9 particles with the Coulomb repulsion 1/r in a periodic 3D cell

9 identical classical particles lie in a periodic cell of volume 9, which is a 1 : 1 : 2 box. They and their images interact by v(r) = 1/r, in a uniform neutralizing background. Enclose e₀, the least value of the energy per particle e.

Bounds, including those on the frustration, are rounded outwards (lower ones down, upper ones up). Gaps come from the printed bounds.

The edges are 1.651, 1.651, 3.302, and the wave exp(2πik·x) with indices (n₁ n₂ n₃) has k² = q/10.903, where q = 4n₁² + 4n₂² + n₃². Take Ewald's split v = s + w with s = erfc(√π r)/r, and let a hat denote the Fourier transform. Then e = b + ½ Σ s(r) + ½ Σ m ŵ(k). The first sum is over a particle's partners and images, averaged over particles, and the second over k ≠ 0, with m = |Σ exp(2πik·x)|²/81. The constant is b = [−ŝ(0) − w(0)]/2 = −1.5. Both sums are nonnegative, and a particle's own images give 4.24×10⁻⁵, so e₀ ≥ −1.5000.

A Bravais lattice fits if its reciprocal basis has integer indices with determinant ±9. The best found are:
basis | q | first three r (partners) | ½ Σ s | ½ Σ m ŵ | e, at most
(1 −1 −1) (1 1 −2) (1 0 3) | 9, 12, 13 | 0.935 (2), 0.988 (2), 1.131 (2) | 0.04084 | 0.04713 | −1.4120
(1 0 2) (1 −1 −2) (1 1 −3) | 8, 12, 17 | 0.899 (2), 1.054 (4), 1.189 (2) | 0.0460 | 0.0574 | −1.3966
(1 −1 0) (1 0 3) (1 1 −3) | 8, 13, 17 | 0.86 (2), 1.07 (2), 1.101 (2) | 0.0508 | 0.0588 | −1.3904
(1 1 1) (0 0 3) (1 −2 1) | 9, 9, 21 | 0.778 (2), 1.231 (8), 1.348 (2) | 0.0731 | 0.0680 | −1.3589
The best of 304 numerical descents is lower by 0.0133. Its fractional coordinates are about (0 0 0), (0 0.24 0.39), (0 0.42 0.79), (0 0.6 0.19), (0 0.85 0.58), (0.5 0.42 0.03), (0.5 0.42 0.55), (0.5 0.92 0.29), (0.5 0.92 0.79). A particle's nearest partners average 0.22 at 0.87, 0.44 at 0.92, 0.44 at 0.99, 1.78 at 1.03, 1.78 at 1.09 and 1.78 at 1.14, and its verified energy gives e₀ ≤ −1.4253.

Following Delsarte and Yudin, move a function g(x) = Σ g_k cos(2πk·x)/9 from the first sum to the second. Both stay nonnegative if g lies below s summed over images and g_k ≥ −ŵ(k), and the bound rises by [g₀ − g(0)]/2. Linear programs find g, and Taylor bounds on boxes prove the inequality. Gaps are relative to the 0.0747 between b and the upper bound. Unused waves have g_k = 0, so their ½ Σ m ŵ is dropped, which is listed for the best trial on the same scale. The relaxed (dual) optimum can give an unused wave an impossible m ≤ −0.002, and the first with k² < 5.5 is named.
q up to | waves | lower bound | gap | dropped | violated | seconds
1 | 2 | −1.4975 | 97% | 54% | m(0 0 2) = −0.73 | 0.08
5 | 16 | −1.4774 | 70% | 49% | m(1 0 2) = −0.27 | 0.07
13 | 54 | −1.4512 | 35% | 7.4% | m(1 1 4) = −0.38 | 0.3
25 | 150 | −1.4413 | 21% | under 0.1% | m(1 0 5) = −0.097 | 0.2
37 | 240 | −1.4406 | 20% | under 0.1% | m(0 0 7) = −0.012 | 0.5
53 | 418 | −1.4406 | 20% | under 0.1% | – | 0.6
So −1.4406 ≤ e₀ ≤ −1.4253.

Some waves of the best certificate, with m averaged over those related by symmetry (uncertified; 0 means zero within the solvers' tolerance):
indices | number | q | k | ŵ | ŵ + g_k | m, relaxed | m, trial
(0 0 1) | 2 | 1 | 0.303 | 2.60 | 2.65 | 0 | 1×10⁻⁷
(0 0 2) | 2 | 4 | 0.606 | 0.274 | 0.275 | 0 | 2×10⁻⁵
(1 0 0) | 4 | 4 | 0.606 | 0.274 | 0.269 | 0 | 0.0062
(1 0 1) | 8 | 5 | 0.677 | 0.164 | 0.154 | 0 | 0.00063
(1 0 2) | 8 | 8 | 0.857 | 0.0433 | 0.0292 | 0 | 0.036
(1 1 0) | 4 | 8 | 0.857 | 0.0433 | 0.0251 | 0 | 0.0001
(0 0 3) | 2 | 9 | 0.909 | 0.0288 | 0.0193 | 0 | 0.0011
(1 1 1) | 8 | 9 | 0.909 | 0.0288 | 0.0128 | 0 | 0.0013
(1 1 2) | 8 | 12 | 1.049 | 0.00911 | 0 | 0.66 | 0.63
(1 0 3) | 8 | 13 | 1.092 | 0.00630 | 3.2×10⁻⁶ | 0 | 0.063
(0 0 4) | 2 | 16 | 1.211 | 0.00216 | 0 | 0.44 | 0.25
(2 0 0) | 4 | 16 | 1.211 | 0.00216 | 0 | 0.67 | 0.65
(1 1 3) | 8 | 17 | 1.249 | 0.00152 | 0 | 0.39 | 0.17
(2 0 1) | 8 | 17 | 1.249 | 0.00152 | 0 | 0.21 | 0.075
Over all waves, and from unrounded values, the trial's ½ Σ (ŵ + g_k) m is 64% of the gap, with 28% from (1 0 2), and its pairs' s − g is the rest.

The infinite bcc crystal has e = −1.4442. This cell provably frustrates it, by between 0.0036 and 0.019 per particle.